Quantum Max Cut on a graph with 7 vertices and 12 edges

On 7 qubits, hᵢⱼ = (1 − SWAPᵢⱼ)/2 projects on a singlet. Bound the top eigenvalue λ of Σ hᵢⱼ over the 12 edges 1–2, 1–4, 2–3, 2–4, 2–5, 3–4, 3–7, 4–5, 4–6, 5–6, 5–7, 6–7.

Bounds are rounded outwards (lower ones down, upper ones up). Percentages come from the printed bounds, and the share of λ that the matching achieves is rounded down.

Any state's score bounds λ from below. A maximum cut, {1,3,5,6} | {2,4,7}, misses 2–4, 5–6, and scores 10/2 as a product state. Singlets on the matching 2–5, 3–7, 4–6 leave 1/4 on the other edges, and score 3 + 9/4 = 5.25.

From above, a star of d edges has Σh ≤ (d+1)/2, so the positive parts of 2⟨h⟩ − 1 form a fractional matching. Its dual, yᵢ + yⱼ ≥ 1 with y = 1/2 on every vertex, gives λ ≤ (12 + 3.5)/2 = 7.75.

Squares of Hermitian operators are nonnegative, and expand by h² = h and {hᵢⱼ, hᵢₖ} = (hᵢⱼ + hᵢₖ − hⱼₖ)/2.
  (9 − 5(h₁₂ + h₂₅) − 3h₂₃ − 4h₂₄)² = 81 − 35(h₁₂ + h₂₅) − 24h₂₃ − 30h₂₄ − 7.5(h₁₃ + h₃₅) − 10(h₁₄ + h₄₅) − 12.5h₁₅ − 6h₃₄, weight 26
  (9 − 4(h₂₃ + h₃₄) − 6h₃₇)² = 81 − 36(h₂₃ + h₃₄) − 48h₃₇ − 8h₂₄ − 12(h₂₇ + h₄₇), weight 8
  (8 − 4(h₁₄ + h₄₆) − 3h₃₄ − 2h₄₅)² = 64 − 30(h₁₄ + h₄₆) − 24h₃₄ − 17h₄₅ − 6(h₁₃ + h₃₆) − 4(h₁₅ + h₅₆) − 8h₁₆ − 3h₃₅, weight 10
  (10 − 5(h₁₄ + h₄₆) − h₂₄ − 3(h₃₄ + h₄₅))² = 100 − 45(h₁₄ + h₄₆) − 11h₂₄ − 30(h₃₄ + h₄₅) − 2.5(h₁₂ + h₂₆) − 7.5(h₁₃ + h₁₅ + h₃₆ + h₅₆) − 12.5h₁₆ − 1.5(h₂₃ + h₂₅) − 4.5h₃₅, weight 8
  (10 − 6h₃₇ − 5(h₅₇ + h₆₇))² = 100 − 54h₃₇ − 47.5(h₅₇ + h₆₇) − 15(h₃₅ + h₃₆) − 12.5h₅₆, weight 10
  (3 − 2(h₄₅ + h₄₆ + h₅₆))² = 9 − 6(h₄₅ + h₄₆ + h₅₆), weight 42
  (3 − 2(h₅₆ + h₅₇ + h₆₇))² = 9 − 6(h₅₆ + h₅₇ + h₆₇), weight 75
The weighted sum is ≥ 0, with constant 26×81 + 8×81 + 10×64 + 8×100 + 10×100 + 42×9 + 75×9 = 6247. Dropping non-edges, each coefficient of −h should reach 924:
  1–2: 26×35 + 8×2.5 = 930
  1–4: 26×10 + 10×30 + 8×45 = 920, short by 4
  2–3: 26×24 + 8×36 + 8×1.5 = 924
  2–4: 26×30 + 8×8 + 8×11 = 932
  2–5: 26×35 + 8×1.5 = 922, short by 2
  3–4: 26×6 + 8×36 + 10×24 + 8×30 = 924
  3–7: 8×48 + 10×54 = 924
  4–5: 26×10 + 10×17 + 8×30 + 42×6 = 922, short by 2
  4–6: 10×30 + 8×45 + 42×6 = 912, short by 12
  5–6: 10×4 + 8×7.5 + 10×12.5 + 42×6 + 75×6 = 927
  5–7: 10×47.5 + 75×6 = 925
  6–7: 10×47.5 + 75×6 = 925
Since h ≤ 1, λ ≤ (6247 + 20)/924 < 6.7825.

Diagonalization certifies 6.47534 ≤ λ ≤ 6.47535. Measured from the lower end, the stars are 20% off and these squares 4.7%. At level k of a hierarchy, a semidefinite program finds the best sum of squares of degree-k polynomials in Paulis or swaps:
  Pauli level 1 (21 moments): λ ≤ 9.0001, 39% off
  swap level 1 (126 moments): λ ≤ 6.4958, 0.32% off
  Pauli level 2 (126 moments): λ ≤ 6.4785, 0.049% off
  swap level 2 (231 moments, 2 s): λ ≤ 6.47535, <0.001% off

Uncertified ⟨h⟩ at swap level 1 (in brackets, the top eigenstate): 0.67 (0.67) on 1–2, 0.61 (0.61) on 1–4, 0.62 (0.61) on 2–3, 0.07 (0.06) on 2–4, 0.69 (0.70) on 2–5, 0.59 (0.59) on 3–4, 0.71 (0.66) on 3–7, 0.53 (0.55) on 4–5, 0.67 (0.67) on 4–6, 0.12 (0.07) on 5–6, 0.62 (0.62) on 5–7, 0.61 (0.66) on 6–7. The relaxation puts 7.526 on the 21 pairs within {1…7}, where a total spin ≥ 1/2 allows (7 − 1)(7 + 3)/8 = 7.5. That constraint alone gives 6.4934, closing 12% of the gap.

Total spin 7/2 scores 0. For each lower total spin S, the top eigenvalue, and its bound from swap level 1 with ⟨hS²⟩ = S(S+1)⟨h⟩ imposed:
  S = 5/2, irrep [6,1], dimension 7 − 1 = 6: 3.175; bound 3.176
  S = 3/2, irrep [5,2], dimension 21 − 7 = 14: 5.257; bound 5.282
  S = 1/2, irrep [4,3], dimension 35 − 21 = 14: 6.475; bound 6.492
Only S = 1/2 has a bound reaching λ.

By the printed squares alone, the matching achieves 5.25/6.7825 ≥ 77.4% of λ.